A one-dimensional cluster A₂B₂ with contact forces

The real line holds two bosons A of mass 4 and two bosons B of mass 1. H = Σpᵢ²/2mᵢ + Σgᵢⱼδ(xᵢ − xⱼ) over six pairs (ħ = 1), where g(AA) = −4, g(AB) = −1 and g(BB) = −2. Is A₂B₂ stable, and where is the bottom E of its spectrum?

Decimal bounds, including those on the margin of stability, are rounded outwards (lower ones down, upper ones up). Percentages come from the printed bounds.

A pair of reduced mass μ has the cusp exp(−κ|x|), with κ = −μg: κ(AA) = 4 × 2 = 8, κ(AB) = 1 × 4/5 = 4/5 and κ(BB) = 2 × 1/2 = 1. So A₂ is bound at −½ × 8 × 4 = −16, AB is bound at −½ × 4/5 × 1 = −2/5 and B₂ is bound at −½ × 1 × 2 = −1.

Hall–Post: the internal kinetic energy is the sum of the pairs' relative ones with weights (mᵢ + mⱼ)/10, and each weight divides that pair's energy. That gives E ≥ −16/(4/5) − 4 × (2/5)/(1/2) − 1/(1/5) = −141/5 = −28.2000.

Barta: E is at least the least Hψ/ψ of any positive ψ. The product ψ of the six cusps cancels every δ, and decays in each gap at the rate a = Σκ of the pairs spanning it. With vᵢ = −∂ᵢ ln ψ/mᵢ, the four orderings up to reflection have
ordering | a | v | Hψ/ψ = −Σ½mv² | probability
AABB | 48/5, 16/5, 13/5 | −12/5, 8/5, 3/5, 13/5 | −288/25 − 128/25 − 9/50 − 169/50 = −101/5 | 0.5263
ABAB | 48/5, 53/5, 13/5 | −12/5, −1, 2, 13/5 | −288/25 − 1/2 − 8 − 169/50 = −117/5 | 0.1589
ABBA | 48/5, 53/5, 48/5 | −12/5, −1, 1, 12/5 | −288/25 − 1/2 − 1/2 − 288/25 = −601/25 | 0.0215
BAAB | 13/5, 53/5, 13/5 | −13/5, −2, 2, 13/5 | −169/50 − 8 − 8 − 169/50 = −569/25 | 0.2933
The least value, in ABBA, proves E ≥ −601/25 = −24.0400. The probabilities go as 1/Πa, halved for ABBA and BAAB with no separate mirror image, and averaging with their unrounded values gives E ≤ −21.5419.

The v need not be a gradient. Squaring ∂ᵢ + mᵢvᵢ proves E ≥ −max Σ½mv² whenever the separation speeds of two neighbours, before and after their exchange, add up to at least −2g: 8 for AA, 2 for AB and 4 for BB. The optimum rounds to this, with v reversed and negated in mirror images.
ordering | v | Σ½mv²
AABB | −2.48, 1.52, 0.93, 2.93 | 21.6465
ABAB | −2.34, −0.72, 1.87, 2.6 | 21.5842
ABBA | −2.27, −1, 1, 2.27 | 21.6116
BAAB | −2.38, −2, 2, 2.38 | 21.6644
In AABB, for instance, AA has 2 × 4 = 8, AB has −0.59 + 2.59 = 2 with ABAB and BB has 2 × 2 = 4. Hence E ≥ −21.6644.

For an upper bound, let the rate in a gap depend freely on the two groups that it separates: a = 9.7 for A–AB₂, 2.6 for B–A₂B, 3.6 for A₂–B₂ and 10.5 for AB–AB.
ordering | probability | v | Σ½mv² | contacts Σga
AABB | 0.4930 | −2.425, 1.525, 1, 2.6 | 20.29 | −38.8 − 3.6 − 5.2 = −47.6
ABAB | 0.1690 | −2.425, −0.8, 1.975, 2.6 | 23.26 | −9.7 − 10.5 − 2.6 = −22.8
ABBA | 0.0227 | −2.425, −0.8, 0.8, 2.425 | 24.16 | −9.7 − 21 − 9.7 = −40.4
BAAB | 0.3153 | −2.6, −1.975, 1.975, 2.6 | 22.36 | −2.6 − 42 − 2.6 = −47.2
The unrounded entries give E ≤ −21.5839, and sums of 3, 8 and 24 such functions, with identical particles told apart and then symmetrized, give −21.5927, −21.6067 and −21.6113 (1.1 s).

Against E ≤ −21.6113, relative gaps are 30% for Hall–Post, 11% for Barta and 0.14% for the unrounded v, whose bound is −21.6410 (10 ms). Uncertified, the optimum's multipliers (and the trial state) give probability 0.457 (0.478) to AABB, 0.344 (0.328) to BAAB and 0.174 (0.170) to ABAB, the trial state's three likeliest orderings, while ⟨δ⟩ is 8.10 (8.10) for AA, 1.92 (1.92) for AB and 1.59 (1.57) for BB.

The same bound on the fragments gives thresholds of at least −17.6077 for B + A₂B, −17 for A₂ + B₂, at least −2.4020 for A + AB₂ and −4/5 for AB + AB. So A₂B₂ is stable, by at least 4.0036, or about 19% of |E|.